Certifying the spin gap of the dianion of 4-vinylbiphenyl in the extended Hubbard model

The neutral parent is C₁₄H₁₂, with the SMILES C=Cc1ccc(-c2ccccc2)cc1. Its 14 carbons, numbered in that order, have one π orbital each, and the 15 bonds are 1–2–…–12, 13–14, 3–14, 6–13 and 7–12. The Hamiltonian is H = −t Σ hᵢⱼ + U Σ nᵢ↑nᵢ↓ + V Σ (nᵢ − 1)(nⱼ − 1), where hᵢⱼ = Σσ (c†ᵢσ cⱼσ + h.c.) hops along a bond. Here t = 1, U = 3 and V = 0.5 on the bonds, so energies are in units of t.

For 16 π electrons in this finite lattice model, E(M) is the lowest energy with Sᶻ = M, that is, with total spin at least M. Is the ground state a singlet, and by what margin?

Bounds are rounded outwards (lower ones down, upper ones up). Gaps and ratios come from the rounded numbers.

The Hückel levels are ±2.307, ±2, ±1.536, ±1 (three times) and ±0.565, so 16 free electrons close a shell below a gap of 0.435.

Free electrons have −17.69 at M = 0 and −17.25 at M = 1. With the interaction, matrix-product states of bond dimension 200 give E(0) ≤ −6.578 and E(1) ≤ −6.311.

The trial states suggest Δ = E(1) − E(0) ≈ 0.267, but a positive lower bound on Δ needs a lower bound on E(1) above −6.578. We minimize ⟨H⟩ over moments for which ⟨A†B⟩ is a positive semidefinite matrix, and verify the dual solution in interval arithmetic. The sector enters as ⟨A†Z⟩ = 0 for Z = Σnᵢ − 16 and, for M = 1, the total Sᶻ − 1. Moments are averaged over the four permutations of the atoms that preserve H. Rung 0 draws A and B from 1, cᵢσ, nᵢ, nᵢ↑nᵢ↓, cᵢ↑cᵢ↓ and the spins Sᵢ, and each later rung adds a family, all together with adjoints, spin-rotated images and i ↔ j.

rung | added | moments | seconds | E(0) ≥ | E(1) ≥ | Δ ≥ | Δ ≤
0 | – | 373 and 681 | 1 | −12.374 | −11.997 | −5.419 | 6.063
1 | nᵢ↓cᵢ↑ on the 14 atoms | 522 and 979 | 1.6 | −9.187 | −8.870 | −2.292 | 2.876
2 | c†ᵢσ cⱼσ′ and cᵢσ cⱼσ′ on the 15 bonds | 1110 and 2547 | 16 | −7.897 | −7.531 | −0.953 | 1.586
3 | Sᶻᵢcⱼ↑ + S⁻ᵢcⱼ↓ on the 15 bonds | 1592 and 3511 | 26 | −7.438 | −7.172 | −0.594 | 1.127

No rung proves Δ > 0: the last leaves 0.861 between the bounds on E(1), which is 3.2 times the expected gap. The differences of each rung's two lower bounds, 0.317, 0.366 and 0.266 from rung 1 on, are only estimates. At rung 1, a rotation-invariant mixture with only ⟨S²⟩ ≥ 2 has 522 moments and gives E(1) ≥ −9.187, a loss of 0.317.

Some uncertified moments at rung 3, beside the symmetry-averaged trial states', are:

moment | M = 0, optimum | M = 0, trial | M = 1, optimum | M = 1, trial
⟨Sᶻ₁⟩ | 0.000 | 0.000 | 0.160 | 0.188
⟨Sᶻ₂⟩ | 0.000 | 0.000 | 0.014 | −0.028
⟨Sᶻ₃⟩ | 0.000 | 0.000 | 0.051 | 0.093
⟨Sᶻ₄⟩ | 0.000 | 0.000 | 0.081 | 0.027
⟨Sᶻ₅⟩ | 0.000 | 0.000 | 0.071 | 0.000
⟨Sᶻ₆⟩ | 0.000 | 0.000 | 0.050 | 0.109
⟨Sᶻ₇⟩ | 0.000 | 0.000 | 0.050 | −0.045
⟨Sᶻ₈⟩ | 0.000 | 0.000 | 0.087 | 0.182
⟨h₁₂⟩ | 1.359 | 1.375 | 1.305 | 1.371
⟨h₂₃⟩ | 0.993 | 1.023 | 1.001 | 0.989
⟨h₃₄⟩ | 0.948 | 0.881 | 0.968 | 0.926
⟨h₄₅⟩ | 1.278 | 1.411 | 1.161 | 1.377
⟨h₅₆⟩ | 0.954 | 0.833 | 1.011 | 0.975
⟨h₆₇⟩ | 0.936 | 1.109 | 0.849 | 0.818
⟨h₇₈⟩ | 0.972 | 0.856 | 1.005 | 1.101
⟨h₈₉⟩ | 1.204 | 1.355 | 1.117 | 0.804